Moment hierarchy for the spin-1/2 Heisenberg model on the doubly decorated diamond lattice, J = (1, 1)

Spins 1/2 sit on the infinite diamond lattice with two extra sites in a row on every bond. Its 3D cell has ten sites (A1, A2, B1 to B8), and B3(0,−1,0) is B3 shifted by (0,−1,0) cells. Each cell's twelve bonds form two symmetry classes:
class 1, J₁ = 1: A1–B1, A1–B2, A1–B5, A1–B7, A2–B3(0,−1,0), A2–B4, A2–B6, A2–B8 (making four-arm stars)
class 2, J₂ = 1: B1–B3, B2–B4, B5–B6(1,0,0), B7–B8(0,0,−1) (making dimers)
H = Σ J Sᵢ·Sⱼ counts each bond once, with ħ = 1. Bound the ground-state energy per site, e.

Bounds and proved ranges are rounded outwards (lower ends down, upper ends up), and a tiny safety margin can shift even round values. Gaps and percentages come from the printed numbers.

Let c₁, c₂ be the means of ⟨S·S⟩ over each class. Then e = 0.8 c₁ + 0.4 c₂. Squares give a first bound. Their four-spin terms cancel by S×S = iS, and an unbonded pair is given its extreme S·S.
Let S be A1's spin, and L₁ the sum over B1, B2, B5, B7. For U = −3S − 0.5 L₁ + iS×L₁ and V = 1.5 + S·L₁,
  0 ≤ U†·U + V² = 9 + 10S·L₁ + L₁².
On average S·L₁ = 4c₁ and L₁² ≤ 6, so 40c₁ ≥ −15.
Let S be B1's spin, and L₁ the spin of A1 and L₂ the spin of B3. For U = −1.8 S − 0.4 L₁ − 0.5 L₂ + iS×(0.7 L₁ + L₂) and V = 0.9 + S·(0.7 L₁ + L₂),
  0 ≤ U†·U + V² = 3.24 + 4.17 S·L₁ + 5.2 S·L₂ + 0.5275 L₁² + 1.45 L₁·L₂ + L₂².
On average S·L₁ = c₁, S·L₂ = c₂, L₁² = 0.75, L₁·L₂ ≤ 0.25 and L₂² = 0.75, so 4.17 c₁ + 5.2 c₂ ≥ −4.748125.
Multiplying by 0.01198 and 1/13 and adding gives e ≥ −0.54495 + R, with the remainder R = 0.00004 c₁ (rounded away from zero). Since c₁ ≥ −3/4, R ≥ −0.00003. So e ≥ −0.5450.

Any state bounds e from above. These repeat a unit along the given cell vectors, perhaps with commuting or disjoint gates on top, so that interval arithmetic can evaluate them on the infinite lattice.
optimized unit | repeated by | e ≤
ten unentangled spins | (1,0,0) (0,1,0) (0,0,1) | −0.3 + 10⁻⁶
ten spins with 12 commuting gates exp(−iθSᶻSᶻ), one a bond, in local axes | (1,0,0) (0,1,0) (0,0,1) | −0.4454
one 14-site and one 6-site cluster | (1,0,0) (0,1,2) (0,1,0) | −0.4361
one 14-site and one 6-site cluster joined by four 4-site and one 2-site gate | (1,0,0) (0,1,2) (0,1,0) | −0.4658

The matrix ⟨P†Q⟩ over any list of operators is positive semidefinite in every state. A ground state averaged over symmetries keeps its energy, so entries can be equated under translations and 48 point operations, and many vanish or coincide by spin symmetries and time reversal. Optimizing over the remaining entries, or moments, is a semidefinite program, whose dual certificate is verified in interval arithmetic. Lists are centred on A1 and B1, with 1 included, and reach is the sum of an operator's sites' distances from the centre, in bonds. For example, with A1, B1, B2 as sites 0 to 2, the matrix's real part, summed over components, includes
P \ Q | S₀ | S₁ | S₂ | iS₀×S₁ | iS₀×S₂
S₀ | 3/4 | c₁ | c₁ | −c₁ | −c₁
S₁ | c₁ | 3/4 | ⟨S₁·S₂⟩ | c₁ | 0
S₂ | c₁ | ⟨S₁·S₂⟩ | 3/4 | 0 | c₁
iS₀×S₁ | −c₁ | c₁ | 0 | 3/8 − (1/2)c₁ | (1/2)⟨S₁·S₂⟩
iS₀×S₂ | −c₁ | 0 | c₁ | (1/2)⟨S₁·S₂⟩ | 3/8 − (1/2)c₁

rung | operators added (how many at each centre) | moments | e ≥ | relative gap to −0.4658 | uncertified c₁, c₂ | seconds
1 | Sᵢ to reach 1 (5+3) | 4 | −0.9001 | 93% | −0.75, −0.75 | <0.1
2 | Sᵢ to reach 8 (121+103) | 125 | −0.9001 | 93% | −0.75, −0.75 | 0.2
3 | Sᵢ·Sⱼ on bonds to reach 15 (120+102) | 262 | −0.6543 | 40% | −0.50, −0.64 | 0.7
4 | Sᵢ×Sⱼ on bonds to reach 13 (84+66) | 448 | −0.5058 | 8.6% | −0.35, −0.56 | 1
5 | rank-2 SᵢSⱼ on bonds to reach 13 (84+66) | 448 | −0.5058 | 8.6% | −0.35, −0.56 | 2
6 | products of spins two steps apart to reach 6 (78+69) | 832 | −0.4972 | 6.7% | −0.34, −0.56 | 3
7 | three-spin products to reach 8 (56+68) | 1263 | −0.4873 | 4.6% | −0.33, −0.56 | 6
8 | Sᵢ×Sⱼ on bonds to reach 15 (120+102); rank-2 SᵢSⱼ on bonds to reach 15 (120+102); products of spins two steps apart to reach 12 (294+267); three-spin products to reach 14 (200+176) | 3019 | −0.4864 | 4.4% | −0.33, −0.56 | 43
Rank 2 is the symmetric traceless part of the tensor product, and pairs two steps apart get all three products. Three-spin products live on connected triples, as Sᵢ(Sⱼ·Sₖ) and Sᵢ·(Sⱼ×Sₖ). The levels of a two-arm star require c₁ + c₂ ≥ −1, but rungs 1, 2 and 3 have −1.50, −1.50 and −1.14. Rung 4 has −0.91.

Starting from rung 7's −0.4873, each group of operators is either dropped or extended by one shell, and the extensions' gains were used to choose rung 8:
operators | e ≥ if dropped | next reach (how many) | moments | e ≥ if extended
Sᵢ | −0.4887 | not run | – | –
Sᵢ·Sⱼ on bonds | −0.4875 | not run | – | –
Sᵢ×Sⱼ on bonds | −0.4918 | 15 (120+102) | 1410 | −0.4871
rank-2 SᵢSⱼ on bonds | −0.4873 | 15 (120+102) | 1410 | −0.4872
products of spins two steps apart | −0.4887 | 8 (150+105) | 1446 | −0.4871
three-spin products | −0.4972 | 9 (104+92) | 1487 | −0.4870
Dropping three-spin products costs most, 0.0099 or 46% of that rung's gap. Adding Sᵢ·Sⱼ on bonds gained 0.2458 at first, but only 0.0002 of that is lost by dropping them now.

Rung 8 raises the −0.5450 worked out above to −0.4864, with a separate certificate that isn't printed. So −0.4864 ≤ e ≤ −0.4658, which is 0.1658 to 0.1864 below the unentangled state's −0.3. Quantum Monte Carlo on 640 sites at temperature 1/40 gives an uncertified −0.4726 ± 0.0001, 67% of the way from the lower bound to the upper. Minimizing and maximizing a mean under rung 7 and e ≤ −0.4658 bounds it too.
symmetry-averaged mean | rung 8, uncertified | best trial state | proved range
c₁ | −0.327 | −0.310 | −0.364 to −0.254
c₂ | −0.562 | −0.545 | −0.656 to −0.437
S·S on A1–B3 (2 steps) | 0.186 | not run | 0.110 to 0.225
S·S on A1–A2 (3 steps) | −0.158 | not run | −0.341 to 0.053
S·S on A1–B6 (4 steps) | 0.126 | not run | −0.037 to 0.209

At other values of J₂, rung 7 and a state with commuting gates, its repeating unit and angles chosen afresh for each row, give these bounds, beside the rung's uncertified means:
J₂ | e ≥ | e ≤ | relative gap | c₁ | c₂ | S·S on A1–B3
0.25 | −0.3348 | −0.3212 | 4.2% | −0.37 | −0.41 | 0.19
0.5 | −0.3807 | −0.3549 | 7.3% | −0.35 | −0.50 | 0.19
0.75 | −0.4324 | −0.3967 | 9.0% | −0.34 | −0.53 | 0.19
1.25 | −0.5447 | −0.4997 | 9.0% | −0.31 | −0.59 | 0.19
1.5 | −0.6043 | −0.5582 | 8.3% | −0.30 | −0.61 | 0.18
2 | −0.7290 | −0.6842 | 6.5% | −0.27 | −0.64 | 0.18